Free energy of the spin-½ transverse-field Ising model on the hyperhoneycomb lattice with two types of bond at T = 2

The infinite hyperhoneycomb lattice has sites A, B, C and D in each cell (x,y,z). With a bare letter meaning cell 0, the bonds of type 1 are the translates of A–B, A–B(0,−1,0), C–D and C–D(−1,0,0); those of type 2 are the translates of A–D(0,0,−1) and B–C. Each site has Pauli matrices X, Y, Z, and H is the sum of XᵢXⱼ over bonds of type 1, −(1/2) XᵢXⱼ over bonds of type 2 and −Zᵢ over sites. Bound f = −T ln tr e^(−H/T) per site.

Bounds are rounded outwards (lower ones down, upper ones up). Gaps and their scale Δ come from the printed numbers, and Δ is rounded up.

Cover the lattice with copies of a tile of N sites. The product of their Gibbs states gives Nf ≤ −T ln tr e^(−H_tile/T) + ⟨cut bonds⟩ (Gibbs–Bogoliubov). For a lower bound, put bonds related by H's symmetries in one class, and divide each coupling in the tile by the share of its class that the tiles keep. H is then the mean of that tiling's symmetric images, and as f is concave in H, Nf is at least the scaled tile's free energy.

The tile 1 = A, 2 = B, 3 = C, 4 = D has these levels.
even number of ↓: the characteristic polynomial has the factor 64E⁶ − 1584E⁴ + 5388E² − 225, and the levels are −4.549, −2.005, −1/2, −0.206, 0.206, 1/2, 2.005, 4.549
odd number of ↓: −3.629, −2.924, −1.419, −1.125, 1.125, 1.419, 2.924, 3.629
With them unrounded, the trace is e^(2.27) + e^(1.81) + e^(1.46) + e^(1.00) + e^(0.71) + … ≈ 32.686, and the cut bonds average zero, so f ≤ −1.7434. Scaling 1–2, 2–3, 3–4 by 2 makes the trace e^(3.03) + e^(2.86) + e^(2.03) + e^(1.86) + e^(0.67) + … ≈ 61.68, so f ≥ −2.0610.

These are the bounds from the tiles found to keep the most squared coupling, with times that leave out that search.
N | bonds kept | f ≥ | f ≤ | time
4 | 3 of 6 | −2.0610 | −1.7434 | 0.02 s
8 | 7 of 12 | −1.9963 | −1.7892 | 0.05 s

Now order the sites by z, then y, then x, then letter. Give each a shield, a few earlier sites, and let h be its bonds to earlier sites plus its field. By strong subadditivity, f is at least the mean over sites of ⟨h⟩ − T[S(site and shield) − S(shield)]. Each term alone is at least −T ln λmax(R), where R is e^(−h/T) traced over the site.
A has the earlier neighbours B(0,−1,0), D(0,0,−1), and R has eigenvalues 2.321 (×2), 2.869 (×2). Its shield then grows by D(−1,0,0), D(0,1,−1).
B has the earlier neighbour A, and R = 2.521. Its shield then grows by D(−1,0,0), D(0,1,−1), D(0,2,−1).
C has the earlier neighbours B, D(−1,0,0), and R has eigenvalues 2.321 (×2), 2.869 (×2). Its shield then grows by B(1,−1,0), D(0,−1,0).
D has the earlier neighbour C, and R = 2.521. Its shield then grows by B(1,−1,0), D(0,−1,0), D(1,1,−1).
So −(1/2) ln(2.869 × 2.521 × 2.869 × 2.521) gives f ≥ −1.98. The Markov entropy decomposition instead minimizes that mean over density matrices that agree wherever their images under H's symmetries overlap, with shields grown to k sites. Its gap to the best tiling's f ≤ −1.7892 is given relative to Δ = 0.483, the most that the best lower bound lets f lie below −T ln 2.
k | unknown averages | f ≥ | gap/Δ | time
1 | 17 | −1.9391 | 31% | 0.2 s
2 | 40 | −1.9006 | 23% | 0.2 s
3 | 226 | −1.8760 | 18% | 0.6 s
4 | 949 | −1.8683 | 16% | 4 s

These are some uncertified averages in the density matrices that attain those bounds, with a dash where none of them holds the sites.
average | k = 1 | k = 2 | k = 4
⟨XX⟩ on A, B | −0.488 | −0.477 | −0.430
⟨XX⟩ on A, D(0,0,−1) | 0.485 | 0.373 | 0.261
⟨Z⟩ on A | 0.367 | 0.379 | 0.392
⟨XX⟩ on B(0,−1,0), D(0,0,−1) | −0.873 | −0.470 | −0.181
⟨XX⟩ on A, D(−1,0,0) | – | 0.864 | 0.167
⟨XX⟩ on D, B(1,−1,0) | – | 0 | −0.147
⟨XX⟩ on C, B(1,−1,0) | – | 0 | 0.281

With translations as the only lattice symmetry, k = 3 gives −1.8844. For comparison, the high-temperature series −T ln 2 − (17/16)T⁻¹ + (209/384)T⁻³ is no bound. It is set beside the bounds on f here.
T | k = 3 ≥ | tiles ≤ | series
8 | −5.678 | −5.655 | −5.677
4 | −3.033 | −2.989 | −3.030
2 | −1.876 | −1.789 | −1.850
1 | −1.514 | −1.350 | −1.211
1/2 | −1.465 | −1.234 | 1.883